Error bounds on the spin population of Al in MgAl

MgAl has a bond of 2.94 Å, with z pointing from Mg to Al. Ĥ is the Coulomb Hamiltonian of 5 electrons (20 more are frozen) in 8 orbitals: 7σ² 8σ² 3π¹ of Hartree–Fock (ROHF) in cc-pVTZ, and the 5 virtual combinations closest to the ANO-RCC-MB space. Its rounded integrals define a finite-basis problem, not the continuum one. Energies are in mEh, with totals counted from E(ROHF) = −441.486 Eh. The spin-averaged Fock levels are 7σ −414 (77% on Al), 8σ −249 (69% on Mg), 3π −72/26, 9σ 22 (53% on Mg), 4π 91/104 and 10σ 214 (55% on Mg). Percentages are uncertified weights of orbitals on atoms and, below, of vectors in excitations i → a of the ROHF determinant (only the largest are listed).

ψ is the lowest of 252 ²B₁ states (in C₂v), and A is the spin population of Al, n↑ − n↓ on that atom for the largest S_z. Operators are projected on these states. Atomic orbitals are the valence ANO-RCC-MB functions, projected on the active orbitals and Löwdin-orthogonalized. Enclose ⟨A⟩ in ψ from the means E, a and standard deviations σ, Δ of Ĥ, A in trial states φ: configuration interaction truncated by excitation rank. A sharp floor under the second level may be used. Bounds are rounded outwards. Widths are taken from the printed bounds; other table entries, intermediate steps and diagnostics use unrounded values.

As an exception, ratios quoted in the text come from the printed numbers. Bounds on sin θ are rounded up, and the worst-case cos θ down.

The one-electron matrix of n↑ has the rounded eigenvalues 0 (×4), 1 (×4). Filling the unrounded ones from either end with 3 up spins and 2 down spins gives A₋ = −2 ≤ A ≤ A₊ = 3. The determinant's Δ² = 0.511² is 41% 3π → 4π, 29% 8σ → 9σ and 24% 7σ → 10σ, and its σ² = 150² is 13% 8σ² → 9σ², 13% 8σ² → 4π² and 13% 7σ 8σ → 3π 4π. The second ²B₁ level (41% 8σ → 9σ), rounded down, is β = 24. A verified Cholesky factorization of Ĥ − β plus a rank-one term proves that only ψ lies below it (this step needs the whole matrix, and is not timed below).

Write ψ = φ cos θ + χ sin θ, with χ ⊥ φ. Any admixture of levels above β adds to the spread of φ's energy, so (Temple, Eckart) tan θ ≤ σ/(β − E), which for CISD is 47.26/(24 + 50.0): at worst, sin θ = 0.5383 and cos θ = 0.8427. If B ⪰ 0 has mean b in φ, Cauchy–Schwarz gives ⟨B⟩ ≥ ⟨ψ|B|φ⟩²/b ≥ (b cos θ − Δ sin θ)²/b for a positive bracket (Weinhold). Here a = 0.870 and Δ = 0.5550. For B = A + 2 the bracket is 2.870×0.8427 − 0.5550×0.5383 = 2.120, so ⟨A⟩ ≥ −2 + 2.120²/2.870 ≈ −0.44. For B = 3 − A the bracket is 2.130×0.8427 − 0.5550×0.5383 = 1.496, so ⟨A⟩ ≤ 3 − 1.496²/2.130 ≈ 1.95.

The same steps for each trial state, with the milliseconds taken to find it, give:
φ | dimension | ms | E | σ | a | Δ | sin θ ≤ | lower | upper
ROHF | 1 | <0.1 | 0.0 | 150 | 0.879 | 0.511 | 0.988 | A₋ | A₊
CIS | 10 | 0.2 | −1.2 | 149 | 0.925 | 0.489 | 0.987 | A₋ | A₊
CISD | 60 | 0.4 | −50.0 | 47.3 | 0.870 | 0.555 | 0.539 | −0.44 | 1.95
CISDT | 154 | 1 | −50.9 | 41.4 | 0.861 | 0.565 | 0.484 | −0.26 | 1.81
CISDTQ | 233 | 3 | −52.9 | 3.88 | 0.856 | 0.569 | 0.0504 | 0.79 | 0.92

Every interval contains the ROHF value, 0.879, so the direction of the correlation shift is not decided. ⟨A⟩ is positive, as CISDTQ is the first to prove. The width at CISDTQ is 5.5 times 0.0236, the distance from ROHF's 0.8789 to the uncertified true 0.8553.

Diagonalization (uncertified) gives E₀ = −52.95 and ⟨A⟩ = 0.8553, and locates the slack. For some of the trial states, the table compares the bound on sin θ that an exact E₀ would allow with the true value, and then shows what the error χ is made of and how much it changes ⟨A⟩:
φ | E − E₀ | Eckart's √((E − E₀)/(β − E₀)) | true sin θ | χ | unsigned cosine of χ and (A − a)φ | linear term, sin 2θ ⟨χ, Aφ⟩ | ⟨A⟩ − a
CISD | 3.0 | 0.20 | 0.071 | 48% quadruples | 0.17 | −0.013 | −0.015
CISDT | 2.0 | 0.17 | 0.052 | 90% quadruples | 0.083 | −0.0049 | −0.0052
CISDTQ | 0.016 | 0.015 | 0.0042 | 93% 5-fold excitations | 0.086 | −0.00042 | −0.00043

At CISDT, the bound on sin θ is 9.3 times the truth: it allows for an error only 77.0 above E₀, while the root-mean-square excitation is 802. For CISDT, (A − a)φ is 86% singles and χ mainly quadruples, and taking the two as parallel overstates the linear term 12-fold.

With CISDTQ's sin θ ≤ 0.0504, other observables are bounded too:
observable | range | ROHF | a | Δ | lower | upper
valence population of Mg, the number of electrons in its atomic orbitals | [0, 5] | 1.96 | 2.00 | 0.652 | 1.93 | 2.08
electron repulsion, Σ1/r_ij over pairs of the 5 active electrons (in Eh) | [1.65, 3.06] | 2.21 | 2.106 | 0.250 | 2.080 | 2.134

Varying Mg–Al, with new orbitals, CISDTQ gives:
Mg–Al | β − E | σ | sin θ ≤ | range | a | Δ | lower | upper
2.60 Å | 77 | 4.77 | 0.0619 | [−2, 3] | 0.79 | 0.664 | 0.69 | 0.88
2.94 Å | 77 | 3.88 | 0.0504 | [−2, 3] | 0.86 | 0.569 | 0.79 | 0.92
3.40 Å | 76 | 2.31 | 0.0303 | [−2, 3] | 0.940 | 0.404 | 0.913 | 0.967
4.00 Å | 85 | 0.913 | 0.0108 | [−2, 3] | 0.987 | 0.227 | 0.981 | 0.992
4.70 Å | 96 | 0.342 | 0.00358 | [−2, 3] | 0.9975 | 0.116 | 0.9966 | 0.9984